A one-dimensional mixture of four Bose gases with contact repulsion

Spinless particles fill an infinite line, with ħ = 1, total density 1 and pair potentials λc δ(x − x′). We bound the ground-state energy per particle, E, at λ = 0.02, 0.2, 1 and 5.

Species | Density | Mass | c with A | c with B | c with C | c with D
A (boson) | 0.3 | 1 | 6 | 1 | 3 | 4
B (boson) | 0.3 | 1 | 1 | 3 | 1 | 0
C (boson) | 0.3 | 1 | 3 | 1 | 8 | 1
D (boson) | 0.1 | 1 | 4 | 0 | 1 | 4

Bounds on E and e(γ) are rounded outwards (lower ones down, upper ones up). Gaps come from the printed numbers.

A Lieb–Liniger gas of density n, inverse mass μ and coupling g has the energy density μn³e(γ)/2, with γ = g/(μn). Here e rises from γ at weak coupling to π²/3, and is enclosed from its integral equation, at the unrounded γ. The lowest state of any symmetry is bosonic, so this is a lower bound for any set of species that share μ and g. Split H into such pieces, where the μ's of those that hold a species add to at most its 1/mass, and the g's of those that hold a pair to at most its λc. The pieces' energies add to a lower bound.

λ | Piece | n | μ | g | γ | e(γ) ≥ | Energy
0.02 | ABC | 0.9 | 0.21 | 0.02 | 0.106 | 0.09193 | 0.007037
0.02 | ACD | 0.7 | 0.17 | 0.02 | 0.168 | 0.1406 | 0.004099
0.02 | AC | 0.6 | 0.14 | 0.02 | 0.238 | 0.1924 | 0.002909
0.02 | AD | 0.4 | 0.48 | 0.06 | 0.313 | 0.2446 | 0.003757
0.02 | B | 0.3 | 0.79 | 0.04 | 0.169 | 0.1411 | 0.001505
0.02 | C | 0.3 | 0.48 | 0.1 | 0.694 | 0.4796 | 0.003108
So E ≥ 0.02241.
0.2 | ABC | 0.9 | 0.25 | 0.2 | 0.889 | 0.5835 | 0.05317
0.2 | ACD | 0.7 | 0.2 | 0.2 | 1.43 | 0.8327 | 0.02856
0.2 | AC | 0.6 | 0.15 | 0.2 | 2.22 | 1.124 | 0.01821
0.2 | AD | 0.4 | 0.399 | 0.6 | 3.76 | 1.533 | 0.01957
0.2 | B | 0.3 | 0.75 | 0.4 | 1.78 | 0.9704 | 0.00983
0.2 | C | 0.3 | 0.4 | 1 | 8.33 | 2.177 | 0.01176
So E ≥ 0.1411.
1 | ABC | 0.9 | 0.45 | 1 | 2.47 | 1.202 | 0.1972
1 | ACD | 0.7 | 0.33 | 1 | 4.33 | 1.649 | 0.0933
1 | AC | 0.6 | 0.22 | 1 | 7.58 | 2.104 | 0.0500
1 | B | 0.3 | 0.55 | 2 | 12.1 | 2.441 | 0.0181
1 | D | 0.1 | 0.67 | 3 | 44.8 | 3.015 | 0.0010
So E ≥ 0.359. Unused coupling: AA 3, AD 3, CC 5.
5 | ABC | 0.9 | 0.74 | 5 | 7.51 | 2.097 | 0.5656
5 | ACD | 0.7 | 0.255 | 5 | 28.0 | 2.868 | 0.1254
5 | A | 0.3 | 0.005 | 20 | 13300 | 3.288 | 0.0002
5 | B | 0.3 | 0.26 | 10 | 128 | 3.189 | 0.0112
5 | C | 0.3 | 0.005 | 30 | 20000 | 3.288 | 0.0002
5 | D | 0.1 | 0.745 | 15 | 201 | 3.225 | 0.0012
So E ≥ 0.703. Unused coupling: AC 5, AD 15.

From above, a group of species shares one Lieb–Liniger wavefunction, with μ averaged over its particles and g over its pairs. Groups that overlap are independent, and add the mean field λc n n′ for each two of their species. Separate domains divide the line; n is then the density inside one, and its energy is weighted by its share.

λ | Group | Domain (share) | n | μ | g | γ | e(γ) ≤ | Energy
0.02 | AD | 1 (1) | 0.4 | 1 | 0.1025 | 0.256 | 0.2055 | 0.006576
0.02 | B | 1 (1) | 0.3 | 1 | 0.06 | 0.200 | 0.1647 | 0.002223
0.02 | C | 1 (1) | 0.3 | 1 | 0.16 | 0.533 | 0.3863 | 0.005215
Mean field adds 0.009600, so E ≤ 0.02362.
0.2 | AD | 1 (1) | 0.4 | 1 | 1.025 | 2.56 | 1.231 | 0.03939
0.2 | B | 1 (1) | 0.3 | 1 | 0.6 | 2.00 | 1.051 | 0.01419
0.2 | C | 1 (1) | 0.3 | 1 | 1.6 | 5.33 | 1.823 | 0.02461
Mean field adds 0.09600, so E ≤ 0.1742.
1 | ACD | 1 (1) | 0.7 | 1 | 214/49 | 6.24 | 1.951 | 0.3346
1 | B | 1 (1) | 0.3 | 1 | 3 | 10.0 | 2.311 | 0.0312
Mean field adds 0.1800, so E ≤ 0.546.
5 | AC | 1 (0.67) | 60/67 | 1 | 25 | 27.9 | 2.868 | 0.6900
5 | B | 2 (0.33) | 10/11 | 1 | 15 | 16.5 | 2.626 | 0.3255
5 | D | 2 (0.33) | 10/33 | 1 | 20 | 66.0 | 3.100 | 0.0142
So E ≤ 1.030.

Method | λ = 0.02 | λ = 0.2 | λ = 1 | λ = 5
E ≥, pieces of one species (0.04 s per λ) | 0.01179 | 0.0612 | 0.107 | 0.128
E ≥, pieces of up to two species (0.1 s) | 0.02121 | 0.1290 | 0.293 | 0.450
E ≥, pieces of up to three species (0.2 s) | 0.02241 | 0.1411 | 0.359 | 0.703
E ≥, pieces of up to four species (0.1 s) | 0.02241 | 0.1411 | 0.359 | 0.703
E ≤, all independent | 0.02380 | 0.1813 | 0.708 | 3.129
E ≤, one group | 0.02504 | 0.1994 | 0.645 | 1.263
E ≤, all apart | 0.04565 | 0.3254 | 0.876 | 1.401
E ≤, best grouping | 0.02362 | 0.1742 | 0.546 | 1.030
best gap/upper bound | 5.1% | 19% | 34% | 32%